Density-matrix bounds for H₂AlF as the Al–F bond stretches, (4e, 4o)

The model geometry is planar C2v, with these bond lengths in Å: Al–F 1.67; each Al–H 1.58. Angle: H1–Al–H2 126°. From there Al–F is set to r = 1.4, 1.67, 2, 2.4, 2.8, 3.3 and 4.2 Å, the pieces moving rigidly. At each point H is the Coulomb Hamiltonian of 4 electrons in the 4 natural orbitals of a ¹A₁ CASSCF/cc-pVDZ solution, with 10 inner orbitals (6 a₁, 1 b₁, 3 b₂) kept full. This finite model is defined by its integrals in double precision, and its lower bounds say nothing about the continuum.

Orbitals at 1.67 Å (C2v labels; main atomic weights; outer means beyond the valence shells):
1 (b₁): F 2pπ
2 (a₁): on F; F 2p 82%
3 (a₁): partly outer F p
4 (b₁): outer F p

E(r) is H's lowest singlet eigenvalue, in millihartree (mEh) from −342.577 hartree. The correlation energy will mean its depth below the restricted Hartree–Fock solution of H that is reached from Φ, the closed-shell determinant of these orbitals with most weight in that state. How do the lower bounds hold up along this path, and do MP2 or coupled cluster fall below them?

Energy bounds are rounded outwards (lower ones down, upper ones up), and MP2, CCSD and CCSD(T) energies towards E. The bounds' gaps, and the percentages that follow, come from the printed numbers.

⟨H⟩ is linear in the one- and two-electron density matrices (the moments), so its minimum under conditions that every state obeys is a lower bound, here certified in interval arithmetic. The minimizing moments are called the optimum. With annihilators a, occupations n = a†a and their total N, ⟨B†B⟩ ≥ 0 for any linear combination B of monomials aa (D), a†a† (Q) or a†a (G). For aaa (T1) or a†aa (T2), the three-electron terms cancel in ⟨B†B + BB†⟩ ≥ 0. The moments are spin-invariant, and obey the sum rules ⟨X(N − 4)⟩ = ⟨XS_z⟩ = 0 for X = 1 or a†a.

Full CI gives the trial state Ψ (¹A₁), which is numerically exact, so the gaps below are the lower bounds' own slack.
r | natural occupations | weight of Φ | correlation energy | E ≤
1.4 Å | 1.99 1.99 0.01 0.01 | 0.99 | 44.4 | 25.375
1.67 Å | 1.98 1.98 0.02 0.02 | 0.98 | 50.8 | −50.534
2 Å | 1.98 1.97 0.03 0.02 | 0.98 | 57.0 | −21.103
2.4 Å | 1.98 1.96 0.04 0.02 | 0.97 | 62.7 | 46.375
2.8 Å | 1.98 1.92 0.08 0.02 | 0.95 | 70.7 | 104.466
3.3 Å | 1.99 1.68 0.32 0.01 | 0.84 | 101 | 148.515
4.2 Å | 1.99 1.21 0.79 0.01 | 0.60 | 167 | 168.542

Lower bounds, with each gap as a share of the correlation energy:
r | DQ | DQG | DQG+T1 | DQG+T1+T2
1.4 Å | −74.1 (224%) | 24.966 (0.92%) | 25.099 (0.62%) | 25.328 (0.11%)
1.67 Å | −167.4 (230%) | −51.119 (1.2%) | −50.933 (0.79%) | −50.629 (0.19%)
2 Å | −152.9 (231%) | −21.873 (1.4%) | −21.649 (0.96%) | −21.187 (0.15%)
2.4 Å | −90.3 (218%) | 45.277 (1.8%) | 45.705 (1.1%) | 46.348 (0.043%)
2.8 Å | −21.9 (179%) | 102.791 (2.4%) | 103.713 (1.1%) | 104.457 (0.013%)
3.3 Å | 38.2 (109%) | 146.881 (1.6%) | 147.953 (0.56%) | 148.495 (0.020%)
4.2 Å | 58.4 (66%) | 167.590 (0.57%) | 168.377 (0.099%) | 168.533 (0.0054%)
mean seconds | 0.02 | 0.03 | 0.04 | 0.08

Next is the DQG optimum, uncertified. An eigenvalue is the least value of a condition's mean square over B with coefficients of norm 1 (– if above −10⁻⁵).
r | DQG gap | largest difference from Ψ's occupations | T1 eigenvalue | T2 eigenvalue | gap closed by T1
1.4 Å | 0.409 | 0.0004 | −0.00035 | −0.00061 | 33%
1.67 Å | 0.585 | 0.0006 | −0.00026 | −0.00046 | 32%
2 Å | 0.770 | 0.0010 | −0.00032 | −0.00066 | 29%
2.4 Å | 1.098 | 0.0021 | −0.0010 | −0.0019 | 39%
2.8 Å | 1.675 | 0.0035 | −0.0020 | −0.0038 | 55%
3.3 Å | 1.634 | 0.0027 | −0.0015 | −0.0039 | 66%
4.2 Å | 0.952 | 0.0073 | −0.0014 | −0.0021 | 83%

At 1.67 Å, Ψ has the leading weights |2200⟩ 0.983, |1111⟩ 0.0076, |2020⟩ 0.0048 (digits are occupations of that point's natural orbitals, in order). The DQG optimum violates T1, for example on orbitals 1 [F 2pπ], 2 [on F], 3 [partly outer F p] and 4 [outer F p]. Take B₁ = a₄↓a₂↑a₁↑ and B₂ = a₃↑a₂↓a₂↑ (braces are anticommutators).
rounded mean of | Ψ | DQG
{B₁†, B₁} = n₁↑n₂↑n₄↓ + (1−n₁↑)(1−n₂↑)(1−n₄↓) = 1 − n₁↑ − n₂↑ − n₄↓ + n₁↑n₂↑ + n₁↑n₄↓ + n₂↑n₄↓ | 0.00256 | 0.00245
{B₂†, B₂} = n₂↑n₂↓n₃↑ + (1−n₂↑)(1−n₂↓)(1−n₃↑) | 0.00020 | −0.00003
{B₁†, B₂} = −[n₂↑ + (1−n₂↑)]a†₁↑a†₄↓a₃↑a₂↓ = −a†₁↑a†₄↓a₃↑a₂↓ | −0.00072 | −0.00072
The last column's −0.00003 for B₂ is already impossible, and the cross term makes it worse. For B = B₁ + 3B₂, ⟨B†B + BB†⟩ = 0.00245 − 9×0.00003 − 6×0.00072 = −0.00214, against 0.00004 in Ψ. Alone, this 2×2 block gives E ≥ −51.081, closing 6.5% of the gap.

At 2.8 Å, where the DQG gap is largest in mEh, Ψ has the leading weights |2200⟩ 0.952, |2020⟩ 0.036, |1111⟩ 0.0083. The DQG optimum violates T1, for example on orbitals 1 [F 2pπ], 2 [σ(Al–F)], 3 [σ*(Al–F)] and 4 [outer F p]. Take B₁ = a₃↓a₂↑a₁↑ and B₂ = a₄↑a₁↓a₁↑.
rounded mean of | Ψ | DQG
{B₁†, B₁} = n₁↑n₂↑n₃↓ + (1−n₁↑)(1−n₂↑)(1−n₃↓) = 1 − n₁↑ − n₂↑ − n₃↓ + n₁↑n₂↑ + n₁↑n₃↓ + n₂↑n₃↓ | 0.0030 | 0.0024
{B₂†, B₂} = n₁↑n₁↓n₄↑ + (1−n₁↑)(1−n₁↓)(1−n₄↑) | 0.0002 | −0.0001
{B₁†, B₂} = [n₁↑ + (1−n₁↑)]a†₂↑a†₃↓a₄↑a₁↓ = a†₂↑a†₃↓a₄↑a₁↓ | 0.0008 | 0.0013
The last column's −0.0001 for B₂ is already impossible, and the cross term makes it worse. For B = B₁ − 2B₂, ⟨B†B + BB†⟩ = 0.0024 − 4×0.0001 − 4×0.0013 = −0.0032, against 0.0006 in Ψ. Alone, this 2×2 block gives E ≥ 102.904, closing 6.7% of the gap.

At 4.2 Å, Ψ has the leading weights |2200⟩ 0.603, |2020⟩ 0.393, |0202⟩ 0.0019. The DQG optimum violates T1, for example on orbitals 1 [F 2pπ], 2 [σ(Al–F)] and 4 [outer F p]. Take B₁ = a₄↑a₂↓a₂↑ and B₂ = a₄↑a₁↓a₁↑.
rounded mean of | Ψ | DQG
{B₁†, B₁} = n₂↑n₂↓n₄↑ + (1−n₂↑)(1−n₂↓)(1−n₄↑) = 1 − n₂↑ − n₂↓ − n₄↑ + n₂↑n₂↓ + n₂↑n₄↑ + n₂↓n₄↑ | 0.3949 | 0.3907
{B₂†, B₂} = n₁↑n₁↓n₄↑ + (1−n₁↑)(1−n₁↓)(1−n₄↑) | 0.0000 | −0.0001
{B₁†, B₂} = [n₄↑ + (1−n₄↑)]a†₂↑a†₂↓a₁↓a₁↑ = a†₂↑a†₂↓a₁↓a₁↑ | 0.0019 | 0.0111
The last column's −0.0001 for B₂ is already impossible, and the cross term makes it worse. For B = B₁ − 21B₂, ⟨B†B + BB†⟩ = 0.3907 − 441×0.0001 − 42×0.0111 = −0.1196, against 0.3151 in Ψ. Alone, this 2×2 block gives E ≥ 167.627, closing 3.9% of the gap.

MP2, CCSD (iterated from the CISD amplitudes) and CCSD(T) are floating-point values for the same H, on the restricted Hartree–Fock solution that Φ relaxes to. A value below a lower bound is marked with the first rung that shows it. Unmarked values lie above E.
r | HOMO–LUMO gap (hartree) | MP2 | CCSD | CCSD(T)
1.4 Å | 1.73 | 31.5 | 25.529 | 25.427
1.67 Å | 1.61 | −43.5 | −50.32 | −50.452
2 Å | 1.32 | −13.2 | −20.76 | −20.979
2.4 Å | 1.04 | 55.0 | 46.91 | 46.543
2.8 Å | 0.70 | 115.9 | 105.37 | 104.660
3.3 Å | 0.37 | 178.7 | 150.50 | 146.88 < DQG
4.2 Å | 0.20 | 227.4 | 170.43 | 141.6 < DQG
CCSD(T) is below this H's exact energy at 3.3 Å and 4.2 Å, at 4.2 Å by at least 168.533 − 141.6 = 26.933 mEh (16% of the correlation energy).

One point's lower bound and another's upper bound enclose E(4.2 Å) − E(1.67 Å), which the trial energies put at 219.076.
conditions | at least | at most | width over that
DQG | 167.590 − (−50.534) = 218.124 | 168.542 − (−51.119) = 219.661 | 0.70%
DQG+T1 | 168.377 − (−50.534) = 218.911 | 168.542 − (−50.933) = 219.475 | 0.26%
DQG+T1+T2 | 168.533 − (−50.534) = 219.067 | 168.542 − (−50.629) = 219.171 | 0.047%
DQG proves that 1.67 Å is the lowest of these points in this orbital space, whereas DQ cannot rule out 1.4 Å, 2 Å or 2.4 Å.